Particular solutions in a convex quadrilateral

The vertices are A(0, 0), B(5, 0), C(3, 1) and D(1, 1), anticlockwise. Enclose the lowest eigenvalues of the continuum −∇² with hard walls.

Bounds are rounded outwards (lower ones down, upper ones up), and the relative error ε is rounded up.

In polar coordinates about a corner, with θ = 0 on the next side and continuous across the polygon, write [ν] = J_ν(3.33r) sin νθ. If ν is a multiple of 180°/angle, this vanishes on both adjacent sides. The sum u of the terms below solves −∇²u = 3.33²u exactly, and is fitted to be small on the walls. Every fit starts from an accurate finite-element estimate of the level.

corner | angle | terms | r, θ at (2, 0.6) | value there
A | 45° | 0.03[4] | 2.088, 16.7° | 0.005
B | 26.57° | 0.04[6.776] | 3.059, 15.3° | 0.005
C | 153.43° | 1.31[1.173] + 0.61[2.346] + 0.61[3.519] + 0.24[4.693] + 0.22[5.866] | 1.077, 21.8° | 0.543
D | 135° | 1.07[4/3] − 0.57[8/3] + 0.4[4] − 0.17[16/3] | 1.077, 113.2° | 0.448

side | u at its midpoint, corner by corner | proved bound on its size along the side
AB | 0.153 − 0.151 = 0.002 | 0.024
BC | 0.0025 − 0.0014 = 0.0011 | 0.013
CD | 0.0011 + 0.0021 = 0.0032 | 0.0062
DA | 0.0027 − 0.0093 = −0.0066 | 0.012

On the disc of radius 0.4 about (2, 0.6), the angular mean of u is 1.001 J₀(3.33r), whose square integrates to 1.001²π×0.4²(J₀² + J₁²), with J₀ = 0.603 and J₁ = 0.529 at the rim. So ‖u‖ ≥ 0.569. Then ε = (wall maximum)√area/‖u‖ ≤ 0.024√3.5/0.569 ≤ 0.079, and Moler–Payne puts a level between 3.33²/(1 ± ε), in [10.2, 12.1]. It is λ₁, since finite elements prove λ₂ ≥ 14.3. Longer sums, with the wavenumber refitted, give:

terms | relative error ε | lower | upper | time
16 | 0.033 | 10.69 | 11.43 | 0.1 s
24 | 0.0056 | 10.99 | 11.13 | 0.2 s
32 | 0.00014 | 11.0570 | 11.0602 | 0.2 s
40 | 2.1×10⁻⁵ | 11.05839 | 11.05886 | 0.4 s
48 | 1.5×10⁻⁵ | 11.05845 | 11.05880 | 0.5 s

With one corner left out and all 32 terms placed at the others, ε is 0.089 without D (ν = 4/3), 0.083 without C (ν = 1.173), 0.00012 without B (ν = 6.776) and 8.9×10⁻⁵ without A (ν = 4).

Higher levels are enclosed in the same way, and numbered by finite-element bounds on their neighbours.

level | the one before ≤ | the next ≥ | ε, 48 terms | enclosure
2 | 11.1 | 19.5 | 9.9×10⁻⁶ | 14.49565 to 14.49595
3 | 14.5 | 25.6 | 4.3×10⁻⁵ | 19.7444 to 19.7462
4 | 19.8 | 32.3 | 0.00049 | 26.052 to 26.078